Local energies for the Bose–Hubbard model on the complete graph of five sites

The bonds ⟨ij⟩ are 1–2, 1–3, 1–4, 1–5, 2–3, 2–4, 2–5, 3–4, 3–5, 4–5. N bosons have H = −Σ t(bᵢ†bⱼ + bⱼ†bᵢ) + Σ U nᵢ(nᵢ − 1)/2. Enclose the lowest eigenvalue E₀ for
  (a) N = 5; t = 1; U = 1
  (b) N = 5; t = 1; U = 2

Bounds are rounded outwards (lower ones down, upper ones up). Percentages come from the rounded numbers as printed.

(a) Use the symmetric wavefunction ψ of the N positions, labelled by the sites' occupations. A hop from a site with n bosons then carries a factor n. No off-diagonal element is positive, so by Perron–Frobenius some ground state is nonnegative and has every symmetry. Up to the site permutations (1 2 3 4 5) and (1 2), the amplitudes (with their weights) are ψ₁ on 50000 (5), ψ₂ on 41000 (100), ψ₃ on 32000 (200), ψ₄ on 31100 (600), ψ₅ on 22100 (900), ψ₆ on 21110 (1200), ψ₇ on 11111 (120). The weight w counts the configurations that share an amplitude, times N!/Π nᵢ!. H is symmetric for the squared norm Σ wψ², and ⟨H⟩ = Σ wψ(Hψ)/Σ wψ². On the amplitudes, H acts as
  (Hψ)₁ = 10ψ₁ − 20ψ₂
  (Hψ)₂ = −ψ₁ + 3ψ₂ − 4ψ₃ − 12ψ₄
  (Hψ)₃ = −2ψ₂ + ψ₃ − 6ψ₄ − 9ψ₅
  (Hψ)₄ = −2ψ₂ − 2ψ₃ − ψ₄ − 6ψ₅ − 6ψ₆
  (Hψ)₅ = −2ψ₃ − 4ψ₄ − 4ψ₅ − 8ψ₆
  (Hψ)₆ = −3ψ₄ − 6ψ₅ − 8ψ₆ − 2ψ₇
  (Hψ)₇ = −20ψ₆
The row sums are −10, −14, −16, −17, −18, −19, −20, so E₀ ≥ −20 (Gershgorin).

For any positive ψ, the lowest level is a weighted average of the entry-by-entry ratios Hψ/ψ, as the overlap of ψ with that nonnegative ground state shows. So the least ratio is a lower bound (Barta), while ⟨H⟩ is an upper bound. ψ = (7, 9, 10, 11, 12, 13, 15) gives Hψ = (−110, −152, −182, −199, −216, −239, −260), with ratios of about −15.71, −16.89, −18.2, −18.09, −18, −18.38, −17.33. The least gives E₀ ≥ −239/13 ≥ −18.3847, and ⟨H⟩ = (−3850 − 136800 − 364000 − 1313400 − 2332800 − 3728400 − 468000)/(245 + 8100 + 20000 + 72600 + 129600 + 202800 + 27000) ≤ −18.1325.

ψ = (30, 42, 49, 54, 59, 65, 72) gives Hψ = (−540, −748, −890, −980, −1070, −1180, −1300), with ratios of about −18, −17.81, −18.16, −18.15, −18.14, −18.15, −18.06. The least gives E₀ ≥ −890/49 ≥ −18.1633, and ⟨H⟩ = (−81000 − 3141600 − 8722000 − 31752000 − 56817000 − 92040000 − 11232000)/(4500 + 176400 + 480200 + 1749600 + 3132900 + 5070000 + 622080) ≤ −18.1373.

Hence −18.1633 ≤ E₀ ≤ −18.1373, a gap of 0.14% of the trial energy's depth below the best unsymmetrized configuration (at 0). Numerically (uncertified) E₀ ≈ −18.1375, so the lower bound has over 99% of the slack.

(b) Now
  (Hψ)₁ = 20ψ₁ − 20ψ₂
  (Hψ)₂ = −ψ₁ + 9ψ₂ − 4ψ₃ − 12ψ₄
  (Hψ)₃ = −2ψ₂ + 5ψ₃ − 6ψ₄ − 9ψ₅
  (Hψ)₄ = −2ψ₂ − 2ψ₃ + 2ψ₄ − 6ψ₅ − 6ψ₆
  (Hψ)₅ = −2ψ₃ − 4ψ₄ − 2ψ₅ − 8ψ₆
  (Hψ)₆ = −3ψ₄ − 6ψ₅ − 7ψ₆ − 2ψ₇
  (Hψ)₇ = −20ψ₆
The row sums are 0, −8, −12, −14, −16, −18, −20, so E₀ ≥ −20.

ψ = (2, 3, 3, 4, 4, 5, 6) gives Hψ = (−20, −35, −51, −58, −70, −83, −100), with ratios of about −10, −11.67, −17, −14.5, −17.5, −16.6, −16.67. The least gives E₀ ≥ −35/2 = −17.5, and ⟨H⟩ = (−200 − 10500 − 30600 − 139200 − 252000 − 498000 − 72000)/(20 + 900 + 1800 + 9600 + 14400 + 30000 + 4320) ≤ −16.4236.

ψ = (4, 6, 8, 9, 10, 12, 15) gives Hψ = (−40, −90, −116, −142, −168, −201, −240), with ratios of about −10, −15, −14.5, −15.78, −16.8, −16.75, −16. The least gives E₀ ≥ −84/5 = −16.8, and ⟨H⟩ = (−800 − 54000 − 185600 − 766800 − 1512000 − 2894400 − 432000)/(80 + 3600 + 12800 + 48600 + 90000 + 172800 + 27000) ≤ −16.4720.

ψ = (17, 31, 42, 50, 59, 71, 86) gives Hψ = (−280, −506, −683, −826, −970, −1173, −1420), with ratios of about −16.47, −16.32, −16.26, −16.52, −16.44, −16.52, −16.51. The least gives E₀ ≥ −1173/71 ≥ −16.5212, and ⟨H⟩ = (−23800 − 1568600 − 5737200 − 24780000 − 51507000 − 99939600 − 14654400)/(1445 + 96100 + 352800 + 1500000 + 3132900 + 6049200 + 887520) ≤ −16.4901.

Hence −16.5212 ≤ E₀ ≤ −16.4901, a gap of 0.19% of the trial energy's depth below the best unsymmetrized configuration (at 0). Numerically E₀ ≈ −16.4903, so the lower bound has over 99% of the slack.